Casimir bounds for a Heisenberg magnet in a field on a strip of three triangles

Site i has spin sᵢ and spin vector Sᵢ (ħ = 1). Enclose the lowest eigenvalue E₀ of
  H = 2S₁·S₂ + S₁·S₃ + S₂·S₃ + 2S₂·S₄ + 3S₃·S₄ + S₃·S₅ + S₄·S₅ − 4Σᵢ Sᵢᶻ, with spin 1 on sites 1 and 5; 1/2 on sites 2, 3 and 4

Bounds are rounded outwards (lower ones down, upper ones up). Percentages come from the rounded numbers as printed.

Giving each term its own lowest eigenvalue, E₀ ≥ −47/2. Larger blocks can do better, and the addition of angular momenta solves some of them.

If the spins of two groups of sites add up to p ≥ q, the scalar product of their spin vectors is at least −q(p + 1). Two groups of sites whose spins add up to p and q have, at total spin S, a scalar product of at least [S(S+1) − p(p+1) − q(q+1)]/2. When a block's field μ equals one of its allowed values of S, S(S+1)/2 − μS is least there. Allowing single bonds to take shares of the field, write H as the sum of the left sides in
  −S₅ᶻ ≥ −1
  (1/3)S₁·S₂ ≥ −(1/3)·(1/2)·2 = −1/3
  (5/3)[S₁·S₂ − (3/2)(S₁ + S₂)ᶻ] ≥ (5/3)[(15/4 − 2 − 3/4)/2 − 9/4] = −35/12
  S₁·S₃ − (3/2)(S₁ + S₃)ᶻ ≥ (15/4 − 2 − 3/4)/2 − 9/4 = −7/4
  S₂·S₃ ≥ −(1/2)·(3/2) = −3/4
  (1/2)S₂·S₄ ≥ −(1/2)·(1/2)·(3/2) = −3/8
  (3/2)[S₂·S₄ − (S₂ + S₄)ᶻ] ≥ (3/2)[(2 − 2·(3/4))/2 − 1] = −9/8
  2S₃·S₄ ≥ −2·(1/2)·(3/2) = −3/2
  S₃·S₄ − (S₃ + S₄)ᶻ ≥ (2 − 2·(3/4))/2 − 1 = −3/4
  S₃·S₅ − (3/2)(S₃ + S₅)ᶻ ≥ (15/4 − 3/4 − 2)/2 − 9/4 = −7/4
  S₄·S₅ − (3/2)(S₄ + S₅)ᶻ ≥ −7/4
The shared terms add up: −1 − 1·(3/2) − 1·(3/2) = −4 for S₅ᶻ; 1/3 + 5/3 = 2 for S₁·S₂; −(5/3)·(3/2) − 1·(3/2) = −4 for S₁ᶻ; −(5/3)·(3/2) − 3/2 = −4 for S₂ᶻ; −1·(3/2) − 1 − 1·(3/2) = −4 for S₃ᶻ; 1/2 + 3/2 = 2 for S₂·S₄; −3/2 − 1 − 1·(3/2) = −4 for S₄ᶻ; 2 + 1 = 3 for S₃·S₄. So E₀ ≥ −14.

Allowing stars (a site with some of its neighbours), write H as the sum of the left sides in
  −S₅ᶻ ≥ −1
  2[S₁·S₂ − (3/2)(S₁ + S₂)ᶻ] ≥ 2[(15/4 − 2 − 3/4)/2 − 9/4] = −7/2
  (2/3)[S₁·S₃ − (3/2)(S₁ + S₃)ᶻ] ≥ (2/3)[(15/4 − 2 − 3/4)/2 − 9/4] = −7/6
  S₂·S₄ − (S₂ + S₄)ᶻ ≥ −3/4
  (3/2)[S₃·S₄ − (S₃ + S₄)ᶻ] ≥ −9/8
  S₃·S₅ − (3/2)(S₃ + S₅)ᶻ ≥ −7/4
  S₄·S₅ − (3/2)(S₄ + S₅)ᶻ ≥ −7/4
  (1/4)S₂·(S₃ + S₄) ≥ −(1/4)·(1/2)·2 = −1/4
  (5/12)S₃·(S₂ + S₄) ≥ −(5/12)·(1/2)·2 = −5/12
  (1/3)S₃·(S₁ + S₂ + S₄) ≥ −(1/3)·(1/2)·3 = −1/2
  (3/4)S₄·(S₂ + S₃) ≥ −(3/4)·(1/2)·2 = −3/4
Here −1 − 1·(3/2) − 1·(3/2) = −4 for S₅ᶻ; −2·(3/2) − (2/3)·(3/2) = −4 for S₁ᶻ; −2·(3/2) − 1 = −4 for S₂ᶻ; 2/3 + 1/3 = 1 for S₁·S₃; −(2/3)·(3/2) − 3/2 − 1·(3/2) = −4 for S₃ᶻ; 1 + 1/4 + 3/4 = 2 for S₂·S₄; −1 − 3/2 − 1·(3/2) = −4 for S₄ᶻ; 3/2 + 5/12 + 1/3 + 3/4 = 3 for S₃·S₄; 1/4 + 5/12 + 1/3 = 1 for S₂·S₃. So E₀ ≥ −311/24 ≥ −12.9584.

Over all pairs of a group with total spin S, Σ Sᵢ·Sⱼ = [S(S+1) − Σ sᵢ(sᵢ+1)]/2. Allowing fully connected groups, write H as the sum of the left sides in
  2(−S₅ᶻ) ≥ −2
  (15/8)[S₁·S₂ − (3/2)(S₁ + S₂)ᶻ] ≥ (15/8)[(15/4 − 2 − 3/4)/2 − 9/4] = −105/32
  (5/8)[S₁·S₃ − (3/2)(S₁ + S₃)ᶻ] ≥ (5/8)[(15/4 − 2 − 3/4)/2 − 9/4] = −35/32
  (17/16)[S₂·S₄ − (S₂ + S₄)ᶻ] ≥ (17/16)[(2 − 2·(3/4))/2 − 1] = −51/64
  (13/16)[S₃·S₄ − (S₃ + S₄)ᶻ] ≥ (13/16)[(2 − 2·(3/4))/2 − 1] = −39/64
  (3/16)S₃·(S₁ + S₄) ≥ −(3/16)·(1/2)·(5/2) = −15/64
  (1/16)[S₃·(S₁ + S₄) − 2(S₁ + S₃ + S₄)ᶻ] ≥ (1/16)[(6 − 3/4 − 15/4)/2 − 4] = −13/64
  (1/16)S₄·(S₂ + S₃) ≥ −(1/16)·(1/2)·2 = −1/16
  (1/8)[S₁·S₂ + S₁·S₃ + S₂·S₃ − (S₁ + S₂ + S₃)ᶻ] ≥ (1/8)[(2 − 2 − 2·(3/4))/2 − 1] = −7/32
  (7/8)[S₂·S₃ + S₂·S₄ + S₃·S₄] ≥ (7/8)(3/4 − 3·(3/4))/2 = −21/32
  S₃·S₄ + S₃·S₅ + S₄·S₅ − 2(S₃ + S₄ + S₅)ᶻ ≥ (6 − 2·(3/4) − 2)/2 − 4 = −11/4
Here −2 − 1·2 = −4 for S₅ᶻ; 15/8 + 1/8 = 2 for S₁·S₂; −(15/8)·(3/2) − (5/8)·(3/2) − (1/16)·2 − 1/8 = −4 for S₁ᶻ; −(15/8)·(3/2) − 17/16 − 1/8 = −4 for S₂ᶻ; 5/8 + 3/16 + 1/16 + 1/8 = 1 for S₁·S₃; −(5/8)·(3/2) − 13/16 − (1/16)·2 − 1/8 − 1·2 = −4 for S₃ᶻ; 17/16 + 1/16 + 7/8 = 2 for S₂·S₄; −17/16 − 13/16 − (1/16)·2 − 1·2 = −4 for S₄ᶻ; 13/16 + 3/16 + 1/16 + 1/16 + 7/8 + 1 = 3 for S₃·S₄; 1/8 + 7/8 = 1 for S₂·S₃. So E₀ ≥ −381/32 ≥ −11.9063.

Allowing bipartite blocks (two groups with every bond between them), write H as the sum of the left sides in
  2(−S₅ᶻ) ≥ −2
  (20/11)[S₁·S₂ − (3/2)(S₁ + S₂)ᶻ] ≥ (20/11)[(15/4 − 2 − 3/4)/2 − 9/4] = −35/11
  (6/11)[S₁·S₃ − (3/2)(S₁ + S₃)ᶻ] ≥ (6/11)[(15/4 − 2 − 3/4)/2 − 9/4] = −21/22
  (9/11)[S₂·S₄ − (S₂ + S₄)ᶻ] ≥ (9/11)[(2 − 2·(3/4))/2 − 1] = −27/44
  (6/11)[S₃·S₄ − (S₃ + S₄)ᶻ] ≥ (6/11)[(2 − 2·(3/4))/2 − 1] = −9/22
  (2/11)S₃·(S₁ + S₄) ≥ −(2/11)·(1/2)·(5/2) = −5/22
  (1/11)[S₃·(S₁ + S₄) − 2(S₁ + S₃ + S₄)ᶻ] ≥ (1/11)[(6 − 3/4 − 15/4)/2 − 4] = −13/44
  (29/33)[S₂·S₃ + S₂·S₄ + S₃·S₄] ≥ (29/33)(3/4 − 3·(3/4))/2 = −29/44
  (4/33)[S₂·S₃ + S₂·S₄ + S₃·S₄ − (3/2)(S₂ + S₃ + S₄)ᶻ] ≥ (4/33)[(15/4 − 3·(3/4))/2 − 9/4] = −2/11
  S₃·S₄ + S₃·S₅ + S₄·S₅ − 2(S₃ + S₄ + S₅)ᶻ ≥ −11/4
  (2/11)[(S₁ + S₄)·(S₂ + S₃) − (3/2)(S₁ + S₂ + S₃ + S₄)ᶻ] ≥ (2/11)[(15/4 − 15/4 − 2)/2 − 9/4] = −13/22
Here −2 − 1·2 = −4 for S₅ᶻ; 20/11 + 2/11 = 2 for S₁·S₂; −(20/11)·(3/2) − (6/11)·(3/2) − (1/11)·2 − (2/11)·(3/2) = −4 for S₁ᶻ; −(20/11)·(3/2) − 9/11 − (4/33)·(3/2) − (2/11)·(3/2) = −4 for S₂ᶻ; 6/11 + 2/11 + 1/11 + 2/11 = 1 for S₁·S₃; −(6/11)·(3/2) − 6/11 − (1/11)·2 − (4/33)·(3/2) − 1·2 − (2/11)·(3/2) = −4 for S₃ᶻ; 9/11 + 29/33 + 4/33 + 2/11 = 2 for S₂·S₄; −9/11 − 6/11 − (1/11)·2 − (4/33)·(3/2) − 1·2 − (2/11)·(3/2) = −4 for S₄ᶻ; 6/11 + 2/11 + 1/11 + 29/33 + 4/33 + 1 + 2/11 = 3 for S₃·S₄; 29/33 + 4/33 = 1 for S₂·S₃. So E₀ ≥ −261/22 ≥ −11.8637.

For an upper bound, take the state with
  the singlet S₃·S₄ = −3/4
  S₁ᶻ = S₅ᶻ = 1, S₂ᶻ = 1/2
A bond between separate factors of the state gives ⟨Sᵢᶻ⟩⟨Sⱼᶻ⟩. This gives ⟨H⟩ = 2·(1/2) + 3·(−3/4) − 4·(5/2) = −45/4 = −11.25.

Hence −11.8637 ≤ E₀ ≤ −11.25, a gap of 5.5% of the trial energy's depth below the spectrum's mean (at 0). Numerically (uncertified) E₀ ≈ −11.5000, so the lower bound has 59% of the slack.